Is there a gap in a qutrit chain with the moves 02 ↔ 11 and 12 ↔ 21?

Each site of an infinite chain has the states |0⟩, |1⟩, |2⟩, and H = Σhᵢ, where hᵢ acts on 2 consecutive sites as P₁ + 3P₂, with orthogonal projectors on
P₁: |02⟩ − |11⟩
P₂: 3|12⟩ − |21⟩
Bound Δ, the infimum of the positive spectrum over all finite defects and domain walls between zero-energy states.

All bounds are rounded outwards (lower ones down, upper ones up). The percentage width comes from the printed bounds.

The moves conserve the count N(1) + 2N(2). Up to period 3, the repeating patterns on which no term acts are 0, 2, 01 and 001.

Upper bounds. H maps a finite defect in such patterns only to other shapes and positions of it, and any positive level among these is at least Δ. A search of hundreds of defects for low levels gave these examples:
- …000 2 000… and …000 11 000… form a closed class, which stays in place. On it 2H = [[1,−1], [−1,1]]. Here there is 1 zero mode, and the next level is 1.
- …000 12 000…, …000 21 000…, …000 111 000… and …000 102 000… form a closed class, which stays in place. On it 10H = [[27,−9,0,0], [−9,8,−5,0], [0,−5,10,−5], [0,0,−5,5]]. Here there is 1 zero mode, and the next level is at most 0.4695, a root of 10x³ − 50x² + 66x − 21.
- …000 122 000… belongs to a closed class of 21 shapes, which stays in place. Here there is 1 zero mode, and the next level is at most 0.3333.
- …0101 22 000… reaches 127 shapes. Keeping 3, 10, 40, 127 of them, always adding the narrowest neighbour (widths up to 3, 4, 6, 7), and minimizing ⟨H²⟩/⟨H⟩, which ignores zero modes, gives Δ ≤ 0.991, 0.426, 0.329, 0.302.

On 3 sites, h₁+h₂ splits the strings on which it acts into connected classes:
002 011 (and 1 more with this spectrum): [[1,−1], [−1,1]]/2, eigenvalues 0, 1
012 021 102 111: [[27,−9,0,0], [−9,8,0,−5], [0,0,5,−5], [0,−5,−5,10]]/10, characteristic polynomial x(10x³ − 50x² + 66x − 21), eigenvalues 0, 0.469, 1.45, 3.08
022 112 121 202 211: [[5,−5,0,0,0], [−5,32,−9,0,0], [0,−9,30,0,−9], [0,0,0,5,−5], [0,0,−9,−5,8]]/10, characteristic polynomial x(400x⁴ − 3200x³ + 7876x² − 6552x + 1557), eigenvalues 0, 0.401, 0.929, 2.51, 4.16
120 210: [[27,−9], [−9,3]]/10, eigenvalues 0, 3
122 212 221: [[27,−9,0], [−9,30,−9], [0,−9,3]]/10, eigenvalues 0, 21/10, 39/10

A short certificate, checked exactly, is M = 0.24{h₁,h₂} + 0.49{h₂,h₃} + 0.27{h₃,h₄} + 0.5{h₁,h₃} + 0.5{h₂,h₄} + {h₁,h₄} + ΣᵢΣ_P aᵢ(P) g(P) Pᵢ ≥ 0, where h = Σg(P) P:
projector | g | a₁, a₂, a₃, a₄ | g − Σa
P₁ | 1 | 0.14, 0.35, 0.28, 0.08 | 0.15
P₂ | 3 | 0.2, 1, 1.2, 0.45 | 0.15
The anticommutators have total weight 1 at each distance up to 3, as in H², and farther terms commute and have products ≥ 0. So the translates of M add up to at most H² − 0.15H, and Δ ≥ 0.15.

Lower bounds. Let εₘ be the least nonzero level of m consecutive terms with open ends. Terms more than 1 apart commute, so their products are ≥ 0, and ‖h‖ ≤ 3. Squaring the block and adding its translates, as Knabe did, then gives Δ ≥ (mεₘ − 3)/(m − 1), which no length below makes positive. More flexibly, a semidefinite program makes Σᵢⱼhᵢhⱼ/(m − |i − j|) − γΣhᵢ/m + Y⊗1 − 1⊗Y ≥ 0 on the block, where Y acts on the excited states of m − 1 terms, within each class of strings that they connect. Over all translates Y cancels and only distant products are missing, so H² ≥ γH and Δ ≥ γ.
m | largest matrix | εₘ ≥ | in the class of | unknowns in Y | γ | seconds
2 | 5 | 0.4010 | 022 | 2 | fails (≈ −0.45) | 0.02
3 | 12 | 0.3503 | 0122 | 22 | 0.184 | 0.08
4 | 30 | 0.3319 | 00222 | 177 | 0.264 | 0.3
5 | 76 | 0.3134 | 000222 | 1316 | 0.266 | 2
6 | 196 | 0.3016 | 0001222 | – | not run | 0.2

What mattered at m = 5. Each version of that inequality is limited by a worst block state (uncertified), whose products at distance 0, 1, … add up to about the best γ, in units of its energy. With Y = 0 it has 20, 26, 28, 20, 6% of its energy on successive terms, whereas Y forces equal shares.
version | % of its energy in the leading parts of h | products by distance | γ
Y = 0 | P₁: 57, P₂: 43 | 1.865, −2.001, 0.126, 0.002, ≈0 | none
no products beyond distance 1 | P₁: 58, P₂: 42 | 1.8330, −1.7627 | 0.0703
full | P₁: 91, P₂: 9 | 1.174, −0.974, 0.066, 0.001, 0.0001 | 0.266

So 0.266 ≤ Δ ≤ 0.302, a width of 12% of the upper bound.